Gap at charge neutrality of a Dirac cone in a rectangular superlattice with plane group pg

In the infinite plane, H = σ·p + U + mσz with p = −i∇ and

U = 0.4 C₂
m = 0.3 − 0.3 C₁ − 0.3 C₃
C₁ = cos x
C₂ = sin x cos y
C₃ = sin 2x sin y

The coordinates are the phases of the reciprocal basis vectors b₁ and b₂, the second anticlockwise of the first, and energies are in units of ħ|b₁| times the cone's velocity. Reciprocal vectors G = (h, j) have integer entries, and |G|² = h² + 1.5j². Number the bands in order as …, −1, 1, …, continuing from the bare cones. Bound Δ = min E₁(k) − max E₋₁(k). Γ is the point k = 0.

Bounds, including those on ‖W‖ and |k| below, are rounded outwards (lower ones down, upper ones up). Percentages and bounds on Δ come from the printed numbers.

Subdivision bounds the two entries of W = U + mσz: −0.33 ≤ 0.3 − 0.3 C₁ + 0.4 C₂ − 0.3 C₃ ≤ 0.93 and −0.93 ≤ −0.3 + 0.3 C₁ + 0.4 C₂ + 0.3 C₃ ≤ 0.33. So ‖W‖ ≤ 0.93.

H has no lowest level, so a truncated matrix A gives no bound by itself. In the window |E| < 0.85, and for |k| ≤ 0.791, an omitted wave keeps a margin d = |G| − 0.791 − 0.93 − 0.85. If every d is positive, the omitted block of H − E has an inverse between ±1/d, even while W is being switched on. So by the Schur complement, with N states kept, bands −1 and 1 lie between levels N/2 and N/2 + 1 of A − R and the same levels of A + R, where R = Σ W|p⟩⟨p|W/d over the omitted states. A bound counts only if it falls inside the window. Where a coarse search puts the edges:

states | least d | E₋₁ at (0, 0), in A | certified | E₁ at (0, 0), in A | certified
18 | (√4 − 0.791) − 1.78 ≈ −0.57 | −0.2658 | no bound | 0.2658 | no bound
42 | (√9 − 0.791) − 1.78 ≈ 0.43 | −0.2640 | [−0.2666, −0.2613] | 0.2640 | [0.2613, 0.2666]
102 | (√22 − 0.791) − 1.78 ≈ 2.12 | −0.26419 | [−0.26421, −0.26418] | 0.26419 | [0.26418, 0.26421]

In A, E₋₁ is too low with 18 states and too high with 42 states, and E₁ is too low with 42 states and too high with 18 states. The lattice's symmetries, with the spin turned to match and time reversed for each reflection, leave 1/2 of the zone, a quadrilateral with corners X = (1/2, 0), X′ = (−1/2, 0), S = (1/2, 1/2) and S′ = (−1/2, 1/2).

k | bare cones | E₋₁ | E₁
(0, 0) | 0, 0 | [−0.265, −0.264] | [0.264, 0.265]
X | −0.50, 0.50 | [−0.426, −0.425] | [0.425, 0.426]
(0, 1/2) | −0.61, 0.61 | [−0.655, −0.654] | [0.654, 0.655]
S | −0.79, 0.79 | [−0.735, −0.734] | [0.734, 0.735]

A is affine in k. On a triangle, the top Ritz value of A + R in the centre's states up to band −1 is convex, and so greatest at a corner. Six triangles give E₋₁ ≤ −0.216:

corners | top Ritz value there
(−1/4, 0), X′, (−1/4, 1/8) | −0.330, −0.413, −0.350
(0, 0), (−1/4, 0), (−1/4, 1/8) | −0.225, −0.326, −0.351
(0, 0), (−1/4, 1/8), (0, 1/4) | −0.222, −0.340, −0.367
(0, 1/4), X′, S′ | −0.316, −0.330, −0.680
X, (0, 0), (0, 1/4) | −0.355, −0.216, −0.311
X, S, S′ | −0.229, −0.667, −0.440

For E₁, add to A − R a large multiple of the projector on the centre's states up to band −1. By its rank, the least eigenvalue is still at most the level that bounds E₁. That is concave, and so least at a corner. Six triangles give E₁ ≥ 0.216:

corners | least eigenvalue there
(−1/4, 0), X′, (−1/4, 1/8) | 0.330, 0.413, 0.350
(0, 0), (−1/4, 0), (−1/4, 1/8) | 0.225, 0.326, 0.351
(0, 0), (−1/4, 1/8), (0, 1/4) | 0.222, 0.339, 0.366
(0, 1/4), X′, S′ | 0.315, 0.329, 0.679
X, (0, 0), (0, 1/4) | 0.354, 0.216, 0.310
X, S, S′ | 0.227, 0.666, 0.436

Conversely, E₋₁ ≥ −0.264205 at Γ and E₁ ≤ 0.264205 there too, so Δ ≤ 0.528410. The slack is the distance to that, as a share of its size. Now bisect the worst cell repeatedly, each half keeping its parent's bound if that is better.

triangles | max E₋₁ ≤ | min E₁ ≥ | Δ ≥ | slack | time
6 + 6 | −0.216 | 0.216 | 0.432 | 18% | 0.2 s
24 + 24 | −0.257 | 0.257 | 0.514 | 2.7% | 0.9 s
100 + 100 | −0.264181 | 0.264181 | 0.528362 | 0.0091% | 3.9 s

So 0.528362 ≤ Δ ≤ 0.528410. Discarding the cells whose bounds rule them out puts the maximum within 0.0092 of Γ and the minimum within 0.0092 of Γ, up to symmetry.